Consistent marginals for the domain-wall-conserving Ising chain

Each site n ∈ ℤ has a spin ½, with Pauli matrices Xₙ, Yₙ, Zₙ, and

H = Σₙ [−Zₙ + XₙZₙ₊₁Xₙ₊₂ + 0.25 XₙXₙ₊₁ − 0.75 Xₙ].

Bound the ground-state energy per site, e, by requiring a cluster's density matrix to look translation invariant.

Gaps and percentages come from the printed, rounded numbers, unless stated otherwise.

On sites 1, 2, 3, sharing each term equally among its copies gives

K = −(1/3) (Z₁ + Z₂ + Z₃) + X₁Z₂X₃ + (1/8) (X₁X₂ + X₂X₃) − (1/4) (X₁ + X₂ + X₃),

whose translates add up to H. The lowest of the 8 levels of K is −1.5823. So e ≥ −1.583 (bounds are verified and rounded outwards). Averaged over translations, the true state has the same reduced density matrix (marginal) on sites 1, 2 and on 2, 3, and minimizing ⟨K⟩ under that condition raises the bound to −1.473. To see what matters, each row below requires one more operator to have the same mean on all its copies in the cluster. Each was picked for its gain and simplicity, from up to 13 tried at that step.

operator | copies' means in the previous optimal density matrix | e ≥ | part of the full gain so far | lost if only this row is dropped (from unrounded values)
Zₙ | 0.60, 0.92, 0.60 | −1.561 | 20% | 79%
ZₙXₙ₊₁ | 0.70, −0.07 | −1.507 | 69% | 44%
Xₙ | −0.12, 0.24, 0.43 | −1.478 | 95% | 30%
XₙXₙ₊₁ | −0.04, −0.16 | −1.473 | 100% | 5%

The multipliers of these conditions add terms that cancel between translates. Rounded, they give the certificate

K′ = −Z₁ + X₁Z₂X₃ + 0.25 X₁X₂ − 0.375 X₁ − 0.375 X₂ + 0.23 Z₁X₂ − 0.23 Z₂X₃.

The lowest of the 8 levels of K′ is −1.4734. So e ≥ −1.474. The last row's −1.473 uses the multipliers before rounding, in a separate certificate.

Matrix-product states of bond dimension χ give e ≤ −1.318 (χ = 2), −1.330 (χ = 4), −1.333 (χ = 8) and −1.334 (χ = 32). The best product state found has −1.186, so the correlation energy is about 0.148. The table's three lower bounds impose no condition, equal means for the terms of H, and equal marginals. The gap from the third to −1.334 is given relative to the correlation energy.

cluster | states | no condition | terms of H | marginals | gap | time
1, 2, 3 | 8 | −1.583 | −1.521 | −1.473 | 94% | 0.02 s
1…4 | 16 | −1.535 | −1.470 | −1.464 | 88% | 0.03 s
1…5 | 32 | −1.544 | −1.421 | −1.386 | 35% | 0.04 s
1…6 | 64 | −1.492 | −1.394 | −1.383 | 33% | 0.1 s
1…7 | 128 | −1.432 | −1.375 | −1.367 | 22% | 4 s

Hence −1.367 ≤ e ≤ −1.334. The lower bound comes from the marginals on sites 1…7, by a separate certificate that is not printed. On sites 1…7, operators outside H close 20% of the gap left at −1.375.

uncertified mean | optimum on 3 spins | on 7 | trial state
Zₙ | 0.683 | 0.628 | 0.615
XₙZₙ₊₁Xₙ₊₂ | −0.684 | −0.628 | −0.605
XₙXₙ₊₁ | −0.118 | −0.064 | −0.040
Xₙ | 0.101 | 0.125 | 0.139
ZₙXₙ₊₁ | −0.004 | −0.0003 | 0.002

The optimum has entropy 0.56 bits on sites 1, 2, 3 but 1.15 on 1, 2, a drop that no translation-invariant state can have. On 1…7 the drop is 0.63 bits.

With coefficient g on O = Xₙ, equal marginals within sites 1…6 and freshly optimized trial states with χ ≤ 16 give:

g | e ≥ | e ≤ | product state | gap | ⟨O⟩ at the optimum | in the trial state
−0.375 | −1.347 | −1.295 | −1.140 | 34% | 0.064 | 0.067
−0.75 | −1.383 | −1.333 | −1.186 | 34% | 0.127 | 0.139
−1.125 | −1.442 | −1.400 | −1.263 | 31% | 0.187 | 0.222
−1.5 | −1.528 | −1.503 | −1.376 | 20% | 0.297 | 0.334
−2.25 | −2.000001 | −1.999999 | −2.000000 | too little correlation energy | 1.000 | 1.000